Bosons with pair hopping on the two-sublattice bcc lattice at filling 1

Each site of the infinite two-sublattice bcc lattice (A sites at the corners of cubes and B sites at their centres) holds any number of bosons, n = b†b. An A site (1/2 of all) has 8 neighbours, and a B site has 8 neighbours.
H = −Σ_⟨ij⟩ K_ij + Σ u_i, with K_ij = b_i†b_j + b_i†²b_j² + h.c. and u = 20n(n − 1), to which B sites add 12n.
Bound e, the lowest energy per site at mean density ⟨n⟩ = 1.

Bounds and percentage ranges are rounded outwards (lower ends down, upper ends up). Gaps and other percentages come from the printed numbers.

Anderson's bound writes H as a sum of overlapping cluster Hamiltonians h, each at least its lowest level. A chemical potential handles the density: replacing u by v = u − 8n shifts e by −8. Each h conserves N = Σ n, so small N can be diagonalized (levels at or near the minimum are rounded down, to certified floors). For the tail of large N, h is bounded by a sum of one-site floors, since K_ij ≤ κ_i + κ_j with κ = n².
A bond, from A to B, has h = −K₁₂ + (1/8)v₁ + (1/8)v₂. On |0, 2⟩, |1, 1⟩, |2, 0⟩ it is [6, −√2, −2; −√2, −1/2, −√2; −2, −√2, 3]. For N = 0…2 the lowest levels are 0, −1.5, −1.5585. For whole n the floor is 1.5n² − 3.5n ≥ n − 3 on A and 1.5n² − 2n ≥ n − 1.5 on B, so h ≥ N − 4.5, which is at least −1.5 from N = 3 on. So e ≥ 8 + 4 × (−1.5585) ≥ 1.766.

For the star of bonds around an A site, let h be 0.76u − 14.43n at the centre, plus the mean of 0.67u − 12.11n − 5.68K over its 8 neighbours. For N = 0…11 the lowest levels are 0, −14.714, −16.025, −17.207, −18.254, −19.155, −19.89, −20.435, −20.7436, −20.73, −20.194, −19.321, and none is below −18.150 from there to N = 19. For whole n the floor is 9.52n² − 29.63n ≥ 2.6n − 26.38 on the centre and 0.965n² − 2.18375n ≥ 2.6n − 5.7075 on each of 8 tips, so h ≥ 2.6N − 72.04, which is at least −20.04 from N = 20 on.
For the star of bonds around a B site, let h be 0.33u − 6.26n at the centre, plus the mean of 0.24u − 3.94n − 2.32K over its 8 neighbours. For N = 0…13 the lowest levels are 0, −2.617, −3.471, −4.234, −4.924, −5.546, −6.099, −6.574, −6.954, −7.203, −7.2219, −7.107, −6.883, −6.557, and none is below −6.131 from there to N = 26. For whole n the floor is 4.28n² − 8.9n ≥ 1.2n − 5.82 on the centre and 0.31n² − 1.0925n ≥ 1.2n − 4.21 on each of 8 tips, so h ≥ 1.2N − 39.5, which is at least −7.1 from N = 27 on.
The stars add up to H with u replaced by u − 18.37n, so e ≥ 18.37 + 1/2 × (−20.7436) + 1/2 × (−7.2219) ≥ 4.387.

Trial states bound e from above. The best Gutzwiller product of one-site states that was found has probabilities P(0), P(1), … ≈ 0.076, 0.758, 0.148, 0.017, 0.001, <0.001, … with |⟨b⟩| = 0.81 on A, and 0.214, 0.694, 0.081, 0.010, 0.001, <0.001, … with |⟨b⟩| = 0.78 on B. From its unrounded amplitudes, on-site energy 11.7854 and hopping −6.6292 give e ≤ 5.157. Products of clusters of 2 sites, holding 1/8 of the bonds, give 5.132. Those of 4 sites, holding 1/4 of the bonds, give 5.107.

In the table, a cluster's bonds first have equal weights within a class, each with its share of its ends. Then each u, n and bond gets its own weight. The chemical potential is optimized for every entry. Sectors up to the listed N are certified one by one, on symmetric states, which hold the lowest level by Perron–Frobenius. Gaps from the reweighted bounds to 5.107 are relative to T = 6.57, the size of the hopping energy in the cluster product.
clusters | sites | N ≤ | states in the largest sector | e ≥ (equal) | e ≥ (reweighted) | gap | seconds
bonds | 2 | 24 | 25 | 1.766 | 1.766 | 51% | 0.1
4-rings | 4, 4, 4 | 8 | 55 | 3.264 | 3.264 | 28% | 0.2
stars | 9, 9 | 25 | 6035 | 4.362 | 4.392 | 11% | 9

Once averaged over the lattice's symmetries, a state has the same ⟨n⟩, ⟨u⟩ and ⟨K⟩ throughout each class, and reweighting exploits that. The optimum of the equally weighted stars has these uncertified averages:
part | averages | its best share of the class's u or K
α: 1 A site of degree 8 | ⟨n⟩ = 1.09, ⟨u⟩ = 7.59 | 0.76
β: 8 B sites of degree 1 | ⟨n⟩ = 0.86, ⟨u⟩ = 13.58 | 0.67
8 bonds α–β | ⟨K⟩ = 1.65 | 0.71
γ: 1 B site of degree 8 | ⟨n⟩ = 0.91, ⟨u⟩ = 15.77 | 0.33
δ: 8 A sites of degree 1 | ⟨n⟩ = 1.14, ⟨u⟩ = 8.40 | 0.24
8 bonds γ–δ | ⟨K⟩ = 1.84 | 0.29
After reweighting, ⟨u⟩ = 7.78 on A sites, ⟨u⟩ = 14.64 on B sites and ⟨K⟩ = 1.70 on bonds. Leaving the weights of n, of u or of the bonds unoptimized gives 4.367, 4.364 or 4.388. With all weights free, also making equivalent sites agree on every P(n) up to n = 4 adds nothing visible. Thus 4.392 ≤ e ≤ 5.107, and the Gutzwiller bound is too high by 0.76% to 12% of T.

With the hopping scaled by s, using reweighted 4-rings:
s | e ≥ | Gutzwiller e ≤ | its largest |⟨b⟩|
1/4 | 5.883 | 6.000 | 0
1/2 | 5.485 | 6.000 | 0
3/4 | 4.676 | 6.000 | 0
5/4 | 1.182 | 3.012 | 0.95
As e is concave in s, the true hopping energy at s = 1 is at least (1.182 − 5.107)/0.25 = −15.7 and at most (5.107 − 5.883)/0.75 < −1.034.